Bose–Hubbard model on the breathing kagome lattice at filling 2

Each site of the infinite breathing kagome lattice (up and down triangles share corners) holds any number of bosons, n = b†b. A site has 2 up bonds and 2 down bonds.
H = −Σ_up K_ij − 2 Σ_down K_ij + Σ u_i, with K_ij = b_i†b_j + h.c. and u = 20n(n − 1).
Bound e, the lowest energy per site at mean density ⟨n⟩ = 2.

Bounds and percentage ranges are rounded outwards (lower ends down, upper ends up). Gaps and other percentages come from the printed numbers.

Anderson's bound writes H as a sum of overlapping cluster Hamiltonians h, each at least its lowest level. A chemical potential handles the density: replacing u by v = u − 45n shifts e by −90. Each h conserves N = Σ n, so small N can be diagonalized (levels at or near the minimum are rounded down, to certified floors). For the tail of large N, h is bounded by a sum of one-site floors, since ±K_ij ≤ n_i + n_j.
An up bond has h = −K₁₂ + (1/6)(v₁ + v₂). On |2, 2⟩, |3, 1⟩, |4, 0⟩ (symmetrized) it is [−50/3, −2√3, 0; −2√3, −10, −2; 0, −2, 10]. For N = 0…4 the lowest levels are 0, −8.5, −15.554, −18.027, −18.1628. For whole n the floor is (10/3)n² − (71/6)n ≥ 5n − 20.5 on each end, so h ≥ 5N − 41, which is at least −16 from N = 5 on.
A down bond has 2 times the h of an up bond.
So e ≥ 90 − 18.1628 − 36.3256 ≥ 35.511.

For the star of bonds around a site, let h be 0.68u − 39.4n at the centre, plus the mean of 0.08u − 5n − K over its 2 up neighbours, plus the mean of 0.24u − 14.2n − 2K over its 2 down neighbours. For N = 0…13 the lowest levels are 0, −39.475, −52.39, −60.06, −66.986, −70.307, −73.13, −75.633, −77.632, −78.84, −79.6186, −79.489, −78.858, −77.63, and none is below −75.816 from there to N = 16. For whole n the floor is 13.6n² − 56n ≥ 3n − 63.6 on the centre, 0.8n² − 3.8n ≥ 3n − 14.4 on each of 2 tips and 2.4n² − 10.5n ≥ 3n − 18.9 on each of 2 tips, so h ≥ 3N − 130.2, which is at least −79.2 from N = 17 on. The stars add up to H with u replaced by u − 58.6n, so e ≥ 117.2 − 79.6186 ≥ 37.581.

Trial states bound e from above. The best Gutzwiller product of one-site states that was found has probabilities P(0), P(1), … ≈ 0.001, 0.094, 0.812, 0.092, 0.001, <0.001, … with |⟨b⟩| = 0.89. From its unrounded amplitudes, on-site energy 43.865 and hopping −4.787 give e ≤ 39.078. Products of clusters of 2 sites, holding 1/6 of the up bonds and 1/3 of the down bonds, give 38.904. Those of 3 sites, holding all the down bonds, give 38.435.

In the table, a cluster's bonds first have equal weights within a class, each with its share of its ends. Then each u, n and bond gets its own weight. The chemical potential is optimized for every entry. Sectors up to the listed N are certified one by one, on symmetric states, which hold the lowest level by Perron–Frobenius. A double star is a bond and every bond that touches it. A star's rim is the bonds among its tips. 'With all neighbours' adds every adjacent site, and all bonds among them. An asterisk means that the tail's floor is reached, so a higher N could do better. Gaps from the reweighted bounds to 38.435 are relative to T = 4.55, the size of the hopping energy in the cluster product.
clusters | sites | N ≤ | states in the largest sector | e ≥ (equal) | e ≥ (reweighted) | gap | seconds
bonds | 2, 2 | 24 | 13 | 35.511 | 35.511 | 64% | 0.2
triangles | 3, 3 | 9 | 12 | 36.724 | 36.724 | 38% | 0.1
stars | 5 | 18 | 2200 | 37.417 | 37.582 | 19% | 2
stars with their rims | 5 | 18 | 2200 | 37.307 | 37.595 | 18% | 2
double stars | 7, 7 | 20 | 36617 | 37.595 | 37.773* | 15% | 31
bonds with all neighbours | 7, 7 | 20 | 36617 | 37.471 | 37.774* | 15% | 34

For the bonds with all neighbours, leaving the weights of n, of u or of the bonds unoptimized gives 37.557, 37.526 or 37.508. With all weights free, also making equivalent sites agree on every P(n) up to n = 5 gives 37.782. Thus 37.782 ≤ e ≤ 38.435, and the Gutzwiller bound is too high by 14% to 29% of T.

With the hopping scaled by s, using reweighted stars with their rims:
s | e ≥ | Gutzwiller e ≤ | its largest |⟨b⟩|
1/4 | 39.894 | 40.000 | 0
1/2 | 39.517 | 40.000 | 0
3/4 | 38.769 | 39.934 | 0.52
5/4 | 36.035 | 37.664 | 1.03
3/2 | 34.189 | 35.943 | 1.11
2 | 29.965 | 31.971 | 1.19
As e is concave in s, the true hopping energy at s = 1 is at least (29.965 − 38.435)/1 = −8.47 and at most (38.435 − 39.517)/0.5 = −2.164.